A sum of squares for the Ising model in a tilted field on two triangles that share a side

Each site has a spin ½ with Pauli matrices X, Y, Z, and a string is a product of these. Enclose the lowest eigenvalue E₀ of
  (a) H = Z₁Z₂ − 3Z₁Z₃ + Z₂Z₃ − 3Z₂Z₄ + Z₃Z₄ − 2X₁ − 4X₂ − 4X₃ − 2X₄ − Z₁ − Z₂ − Z₃ − Z₄
  (b) H = −3Z₁Z₂ − 3Z₁Z₃ − Z₂Z₃ − 3Z₂Z₄ − 3Z₃Z₄ − X₁ − X₂ − X₃ − X₄ − Z₁ − 2Z₂ − 2Z₃ − Z₄

Bounds are rounded outwards (lower ones down, upper ones up). Unless stated otherwise, percentages come from the rounded numbers as printed.

(a) Giving each term its own lowest eigenvalue, E₀ ≥ −25. The aim is to write the energy as a constant plus squares A†A, whose means cannot be negative. H is unchanged by the site permutation (1 4)(2 3). Average the ground state over the group that this generates, and write ≃ between operators that then have equal means. Then H ≃ 2Z₁Z₂ − 6Z₁Z₃ + Z₂Z₃ − 4X₁ − 8X₂ − 2Z₁ − 2Z₂. In A†A, two strings with real coefficients leave a cross term only if they commute, and a relative factor i reverses that. Take
  A₁ = 9 + 3Z₁Z₂ − 2Z₁Z₃ − 8X₁ − 4Z₁ + Z₁Z₄
    A₁² = 175 + 54Z₁Z₂ − 36Z₁Z₃ − 144X₁ − 72Z₁ + 18Z₁Z₄ − 12Z₂Z₃ − 24Z₂ + 6Z₂Z₄ + 16Z₃ − 4Z₃Z₄ − 8Z₄ ≃ 175 + 50Z₁Z₂ − 30Z₁Z₃ − 144X₁ − 80Z₁ + 18Z₁Z₄ − 12Z₂Z₃ − 8Z₂
  A₂ = 4 − Z₁Z₂ − 8Z₁Z₃ + Z₁ + 6iZ₁Y₃ − Z₁Z₄
    A₂†A₂ = 119 − 8Z₁Z₂ − 64Z₁Z₃ + 8Z₁ − 8Z₁Z₄ + 16Z₂Z₃ − 2Z₂ + 2Z₂Z₄ − 16Z₃ − 96X₃ + 16Z₃Z₄ − 2Z₄ ≃ 119 + 8Z₁Z₂ − 62Z₁Z₃ + 6Z₁ − 8Z₁Z₄ + 16Z₂Z₃ − 18Z₂ − 96X₂
Let W = A₁² + 3A₂†A₂, and compare it with the energy term by term:
operator | coefficient in W | in 36H
Z₁Z₂ | 50 + 3·8 = 74 | 72
Z₁Z₃ | −30 + 3·(−62) = −216 | −216
Z₂Z₃ | −12 + 3·16 = 36 | 36
X₁ | −144 | −144
X₂ | 3·(−96) = −288 | −288
Z₁ | −80 + 3·6 = −62 | −72
Z₂ | −8 + 3·(−18) = −62 | −72
Z₁Z₄ | 18 + 3·(−8) = −6 | 0
1 | 175 + 3·119 = 532 | 0
So 36H ≃ W − 532 − 2Z₁Z₂ − 10Z₁ − 10Z₂ + 6Z₁Z₄. As ⟨W⟩ ≥ 0 and no string's mean exceeds 1 in size, E₀ ≥ (−532 − 2 − 10 − 10 − 6)/36 = −140/9 ≥ −15.5556.

For an upper bound, take these blocks side by side (unnormalized, with Z = 1 on ↑):
  5|↑↑⟩ + 3|↑↓⟩ + 2|↓↑⟩ + 3|↓↓⟩ on sites 1 and 3, with ⟨X₁⟩ = 38/47, ⟨Z₁⟩ = ⟨Z₁Z₃⟩ = 21/47, ⟨X₃⟩ = 42/47, ⟨Z₃⟩ = 11/47
  5|↑↑⟩ + 2|↑↓⟩ + 3|↓↑⟩ + 3|↓↓⟩ on sites 2 and 4, with ⟨X₂⟩ = 42/47, ⟨Z₂⟩ = 11/47, ⟨X₄⟩ = 38/47, ⟨Z₄⟩ = ⟨Z₂Z₄⟩ = 21/47
A term's mean is the product of its parts' means in the blocks. This gives ⟨H⟩ = (21/47)·(11/47) − 3·(21/47) + (11/47)·(11/47) − 3·(21/47) + (11/47)·(21/47) − 2·(38/47) − 4·(42/47) − 4·(42/47) − 2·(38/47) − 21/47 − 11/47 − 11/47 − 21/47 ≤ −14.1616.

Hence −15.5556 ≤ E₀ ≤ −14.1616, a gap of 9.8% of the trial energy's depth below the spectrum's mean (at 0). Numerically (uncertified) E₀ ≈ −14.5834, so the lower bound has 70% of the slack. Of the unrounded lower bound's slack in the ground state, in shares rounded to add up, the squares in turn hold 23%, 15%, and the leftover terms 62%.

(b) Term by term, E₀ ≥ −23. H is unchanged by the site permutations (1 4) and (2 3). Average the ground state over the group that these generate, and write ≃ between operators that then have equal means. Then H ≃ −12Z₁Z₂ − Z₂Z₃ − 2X₁ − 2X₂ − 2Z₁ − 4Z₂. Take
  A₁ = 6 − 6Z₁Z₂ + iY₂ + iY₁Z₂
    A₁†A₁ = 74 − 72Z₁Z₂ − 12Z₁X₂ − 12X₁
  A₂ = 2Z₁Z₂ − 2Z₁ + iY₂ − iZ₁Y₂
    A₂†A₂ = 10 − 8Z₂ + 4Z₁X₂ − 4X₂ − 2Z₁
Let W = A₁†A₁ + 3A₂†A₂:
operator | in W | in 6H
Z₁Z₂ | −72 | −72
Z₂Z₃ | 0 | −6
X₁ | −12 | −12
X₂ | 3·(−4) = −12 | −12
Z₁ | 3·(−2) = −6 | −12
Z₂ | 3·(−8) = −24 | −24
Z₁X₂ | −12 + 3·4 = 0 | 0
1 | 74 + 3·10 = 104 | 0
So 6H ≃ W − 104 − 6Z₂Z₃ − 6Z₁. Thus E₀ ≥ (−104 − 6 − 6)/6 = −58/3 ≥ −19.3334.

For an upper bound, take the state with Z₁ = Z₂ = Z₃ = Z₄ = 1. Only products of the fixed strings have nonzero means, so ⟨Z₁Z₂⟩ = ⟨Z₁Z₃⟩ = ⟨Z₂Z₃⟩ = ⟨Z₂Z₄⟩ = ⟨Z₃Z₄⟩ = 1, ⟨X₁⟩ = ⟨X₂⟩ = ⟨X₃⟩ = ⟨X₄⟩ = 0. This gives ⟨H⟩ = −3 − 3 − 1 − 3 − 3 − 1 − 2 − 2 − 1 = −19.

Hence −19.3334 ≤ E₀ ≤ −19, a gap of 1.8% of the trial energy's depth below the spectrum's mean (at 0). Numerically E₀ ≈ −19.2541, so the upper bound has 76% of the slack. The squares hold 31%, 40%, and the leftover terms 29%.